Three qubits on a triangle with antisymmetric exchange, and one mode with anisotropic coupling

With Pauli matrices X, Y, Z and an untruncated oscillator a, in units of a's quantum,
H = −0.25(X₁Z₂ − Z₁X₂ − X₁Z₃ + Z₁X₃ + X₂Z₃ − Z₂X₃) + a†a + [(0.8(X₁ + X₂ + X₃) − 0.4i(Y₁ + Y₂ + Y₃))a† + h.c.].
Bound the ground energy E from below, by sums of squares and by constraints on the ground state's moments.

Bounds are rounded outwards (lower ones down, upper ones up). Gaps and percentages come from the printed numbers, unless stated otherwise.

H is real and commutes with the relabelling (2 → 1, 3 → 2, 1 → 3) and the relabelling (3 → 1, 1 → 2, 2 → 3). A Ritz state with up to 25 quanta gives E ≤ −5.82639, which is S ≈ 4.96 below the uncoupled level at −0.866. Dropping the square A†A with A = 0.8(X₁ + X₂ + X₃) − 0.4i(Y₁ + Y₂ + Y₃) + a leaves −2.4 − 0.64(Z₁ + Z₂ + Z₃) − 1.28(X₁X₂ + X₁X₃ + X₂X₃) − 0.25(X₁Z₂ − Z₁X₂ − X₁Z₃ + Z₁X₃ + X₂Z₃ − Z₂X₃) − 0.32(Y₁Y₂ + Y₁Y₃ + Y₂Y₃), so E ≥ −6.6856, a gap of 0.17 S.

Any other squares A†A may be dropped too, if what remains acts on the qubits alone. Letting A combine a, a† and qubit operators of the same symmetry gives −5.8725, closing 95% of that gap. No single further pair of terms, a symmetrized Pauli operator times a lowering and a raising operator, gains much.

Pruned and rounded, such a certificate is H = R + Σ Qᵢⱼvᵢ†vⱼ, with Q positive semidefinite and given by its lower triangle:
v = (X₁ + X₂ + X₃, i(Y₁ + Y₂ + Y₃), Z₁X₂ + X₁Z₃ + Z₂X₃, a, a†),
Q = [0.642; −0.029, 0.315; −0.014, −0.313, 0.316; 0.698, −0.226, 0.181, 0.882; 0.102, 0.174, −0.181, 0, 0.118].
Expanding reproduces H's terms with oscillators, here up to adjoints and relabelling:
X₁a: 0.698 + 0.102 = 0.8
iY₁a: 0.226 + 0.174 = 0.4
a†a: 0.882 + 0.118 = 1
Z₁X₂a: 0.181 − 0.181 = 0
What remains is R = −3.937 − 0.03(Z₁ + Z₂ + Z₃) − 0.658(X₁X₂ + X₁X₃ + X₂X₃) − 0.25(X₁Z₂ − Z₁X₂ − X₁Z₃ + Z₁X₃ + X₂Z₃ − Z₂X₃) − 0.63(Y₁Y₂ + Y₁Y₃ + Y₂Y₃) − 0.626(Z₁Z₂ + Z₁Z₃ + Z₂Z₃) + 0.028(X₁X₂Z₃ + X₁Z₂X₃ + Z₁X₂X₃), whose lowest eigenvalue gives E ≥ −5.913. This short version closes 90% of the first gap.

Allowing every A that is linear in the oscillator is the same as minimizing ⟨H⟩ over moments of degree 2 with all ⟨A†A⟩ ≥ 0, and gives −5.8291. An eigenstate also has ⟨[H, O]⟩ = 0, which that optimum violates. Of the most violated cases, these four gain most, with shares from unrounded bounds:
[H, X₁X₂X₃a] = −0.8(X₁X₂ + X₁X₃ + X₂X₃) − 0.4(X₁X₂Z₃ + X₁Z₂X₃ + Z₁X₂X₃) + 0.5i(X₁Y₂a − Y₁X₂a − X₁Y₃a + Y₁X₃a + X₂Y₃a − Y₂X₃a) − X₁X₂X₃a + 0.8(X₁X₂Z₃a² − X₁X₂Z₃a†a + X₁Z₂X₃a² − X₁Z₂X₃a†a + Z₁X₂X₃a² − Z₁X₂X₃a†a) has the mean −0.015. Imposed alone, it closes 4.1% of what is left.
[H, X₁Y₂Y₃a] = 0.4i(X₁Y₂ + X₁Y₃) − 0.8Y₂Y₃ + 0.8i(X₁Y₂Z₃ + X₁Z₂Y₃) − 0.4Z₁Y₂Y₃ + 0.5i(X₂Y₃a − Y₂X₃a) − X₁Y₂Y₃a + 1.6i(X₁Y₂Z₃a² + X₁Y₂Z₃a†a + X₁Z₂Y₃a² + X₁Z₂Y₃a†a) + 0.8(Z₁Y₂Y₃a² − Z₁Y₂Y₃a†a) has the mean 0.026. Imposed alone, it closes 3.9% of what is left.
[H, Z₁X₂a] = −0.8Z₁ + 0.4(X₁X₂ − Z₁Z₂) − 0.8iY₁X₂ − 0.8Z₁X₂X₃ + 0.4iZ₁X₂Y₃ − Z₁X₂a − 0.5i(Y₁X₂Z₃a − Z₁Y₂X₃a) − 0.8(X₁X₂a² − X₁X₂a†a − Z₁Z₂a² + Z₁Z₂a†a) − 1.6i(Y₁X₂a² + Y₁X₂a†a) has the mean −0.016. Imposed alone, it closes 2.9% of what is left.
[H, X₁Z₂a] = −0.8Z₂ + 0.4(X₁X₂ − Z₁Z₂) − 0.8iX₁Y₂ − 0.8X₁Z₂X₃ + 0.4iX₁Z₂Y₃ − X₁Z₂a + 0.5i(X₁Y₂Z₃a − Y₁Z₂X₃a) − 0.8(X₁X₂a² − X₁X₂a†a − Z₁Z₂a² + Z₁Z₂a†a) − 1.6i(X₁Y₂a² + X₁Y₂a†a) has the mean −0.016. Imposed alone, it closes 2.9% of what is left.
A ground state has ⟨O†[H, O]⟩ ≥ 0 as well, since O cannot lower its energy. One case limits the fourth moment:
O = a²: ⟨1.6(X₁a†²a + X₂a†²a + X₃a†²a) − 0.8i(Y₁a†²a + Y₂a†²a + Y₃a†²a) + 2a†²a²⟩ ≤ 0.

In the table O runs over the products whose commutator fits the degree, and ⟨Oᵢ†[H, Oⱼ]⟩ is a positive matrix. A row keeps the bound from a subset of its constraints if that came out higher.
constraints | moments | lower bound | gap/S | time
degree 2: squares | 75 | −5.8291 | 5.5e-4 | 30 ms
and [H, O] | 75 | −5.82724 | 1.7e-4 | 40 ms
and O†[H, O] | 75 | −5.82724 | 1.7e-4 | 0.2 s
degree 4: squares alone | 185 | −5.8291 | 5.5e-4 | 0.3 s
and O†[H, O] for O = a² | 185 | −5.8278 | 2.8e-4 | 0.3 s
and [H, O] | 185 | −5.82675 | 7.3e-5 | 0.3 s
and O†[H, O] | 185 | −5.82675* | 7.3e-5 | 7 s
*Proved, but the solver was too inaccurate to tell whether these constraints give more.
Squares of degree 4 alone gain nothing, as their quartic terms cannot cancel. The solver's residuals are bounded with the ground state's ‖aᵏψ‖ ≤ 3.6ᵏ, which follows from taking those powers for O. Maximizing ⟨H⟩ under the last row's constraints gives E ≤ −5.8234 with no trial state.

With ⟨H⟩ held below the Ritz bound, the sixth row encloses these moments of the equal mixture of ground states:
moment | first row's optimum (uncertified) | proved
⟨X₁Z₂⟩ | within 1e-4 of 0 | [−0.03, 0.03]
⟨Z₁X₂⟩ | within 1e-4 of 0 | [−0.03, 0.03]
⟨X₁a⟩ | −2.368 | [−2.372, −2.365]
⟨iY₁a⟩ | −0.063 | [−0.062, −0.059]
⟨a²⟩ | 5.607 | [5.60, 5.62]
⟨a†a⟩ | 5.687 | [5.67, 5.70]